Replacing the long-range repulsion in a C₈H₈ non-Kekulé diradical with one triangle by a short-range lower bound

The molecule is C₈H₈, with the SMILES [CH2]C([CH2])=CC=C1C=C1. Its eight carbons, numbered in that order, have one π orbital each, and the eight bonds are 1–2–3, 4–5–6–7–8, 2–4 and 6–8. The Hamiltonian is H = −t Σ hᵢⱼ + U Σ nᵢ↑nᵢ↓ + Σ Vᵢⱼ(nᵢ − 1)(nⱼ − 1), where hᵢⱼ = Σσ (c†ᵢσ cⱼσ + h.c.) hops along a bond. Here t = 2.4 eV and U = 11.26 eV. The geometry is idealized as flat, with bonds of 1.4 Å, regular rings, radial bonds from the rings and 120° angles in the chains; 1–2–4–5, 2–4–5–6 and 4–5–6–8 are trans. The last sum has each pair of atoms once. At r Å apart, Vᵢⱼ is Ohno's form U/√(1 + (Ur/14.4)²) rounded to 0.01 eV, which at the shortest distances gives 7.59 eV at 1.40 Å, 5.25 eV at 2.425 Å and 4.81 eV at 2.705 Å.

E₀ is the lowest energy of this finite Pariser–Parr–Pople model with eight π electrons. How much of the repulsion can a short-range model keep, while staying below it as an operator?

Bounds are rounded outwards (lower ones down, upper ones up), and the uniform repulsion W is rounded down. Errors come from the printed numbers.

Up to one-body terms the repulsion is ½Σᵢⱼ Vᵢⱼnᵢnⱼ, with Vᵢᵢ = U. Its rows are:
atom 1: 11.26, 7.59, 5.25, 5.25, 3.67, 2.87, 2.47, 2.26
atom 2: 7.59, 11.26, 7.59, 7.59, 5.25, 3.67, 2.93, 2.75
atom 3: 5.25, 7.59, 11.26, 5.25, 4.68, 3.28, 2.57, 2.57
atom 4: 5.25, 7.59, 5.25, 11.26, 7.59, 5.25, 4.01, 3.57
atom 5: 3.67, 5.25, 4.68, 7.59, 11.26, 7.59, 4.81, 4.81
atom 6: 2.87, 3.67, 3.28, 5.25, 7.59, 11.26, 7.59, 7.59
atom 7: 2.47, 2.93, 2.57, 4.01, 4.81, 7.59, 11.26, 7.59
atom 8: 2.26, 2.75, 2.57, 3.57, 4.81, 7.59, 7.59, 11.26

Put xᵢ = nᵢ − ρᵢ, with ρ = (1.01, 1, 1.02, 1.05, 1.08, 1.05, 0.89, 0.9) rounded from the density of H's numerical ground state, so that Σxᵢ = 0; all eigenvalues below are on such neutral vectors. If V − W is positive semidefinite on them, dropping ½x·(V − W)x can only lower the energy. This is Onsager's argument, and it leaves the repulsion W and a one-body potential. The simpler model's ground state, tried in the full H, also gives an upper bound. A uniform on-site W can be as large as V's least eigenvalue, 2.037 eV, whose charge pattern is (0.15, −0.54, 0.24, 0.48, −0.47, 0.38, −0.16, −0.07). With W = 2.03 eV, the dropped term's mean in H's numerical ground state is spread over V's eigenvectors as follows.

eigenvalue v | ⟨x²⟩ along it | ½(v − 2.03)⟨x²⟩
2.037 | 0.6211 | 0.002
2.529 | 0.5272 | 0.132
3.615 | 0.6097 | 0.483
4.176 | 0.3691 | 0.396
6.018 | 0.2320 | 0.463
8.181 | 0.1650 | 0.507
17.792 | 0.0603 | 0.475

A small semidefinite program then chooses, for each of two ranges, a W that is positive semidefinite on neutral vectors and makes that mean nearly least, and V − W ⪰ 0 is checked exactly after rounding. The table has each entry where some W isn't 0.

atom or pair | V | W on-site | W up to one bond
1 | 11.26 | 6.22 | 4.50
2 | 11.26 | 0.46 | 6.33
3 | 11.26 | 4.95 | 6.62
4 | 11.26 | 2.88 | 3.64
5 | 11.26 | 1.42 | 2.27
6 | 11.26 | 1.94 | 7.55
7 | 11.26 | 3.26 | 9.22
8 | 11.26 | 3.91 | 8.65
1–2 | 7.59 | 0 | 2.32
2–3 | 7.59 | 0 | 2.92
2–4 | 7.59 | 0 | 1.83
4–5 | 7.59 | 0 | 0.13
5–6 | 7.59 | 0 | 1.52
6–7 | 7.59 | 0 | 4.90
6–8 | 7.59 | 0 | 4.88
7–8 | 7.59 | 0 | 5.44

Each interacting model's energy is certified by Cholesky factorization in every spin sector, in about 2.9 s. The best determinant found, with Sᶻ = 1, gives −14.751 eV, which is 0.720 eV above the last row's upper bound. Errors are measured from that bound, as shares of this correlation energy.

W | largest eigenvalue of V − W | dropped term's mean in H's state | Σ⟨nᵢ↑nᵢ↓⟩ in the simpler model | E₀ ≥ | E₀ ≤ | lower bound's error
none (Hartree) | 17.79 | 5.081 | 2.17 | −22.539 | −11.520 | 982%
uniform on-site | 15.76 | 2.458 | 1.90 | −18.453 | −12.531 | 414%
on-site | 14.67 | 1.505 | 1.45 | −17.264 | −15.086 | 249%
up to one bond | 5.70 | 0.565 | 1.37 | −16.088 | −15.409 | 86%
all of V | 0.00 | 0.000 | 1.31 | −15.472 | −15.471 | –

Cutting V off in the fluctuations x, while keeping the one-body potential, isn't safe. Taking U alone or U and the bonds' Vᵢⱼ as W leaves least eigenvalues of −9.22 and −9.84 eV in V − W, and gives energies of about −8.817 and −16.188 eV, the first of which is above E₀. The uniform model's lowest state is a singlet, while the full model's is a triplet.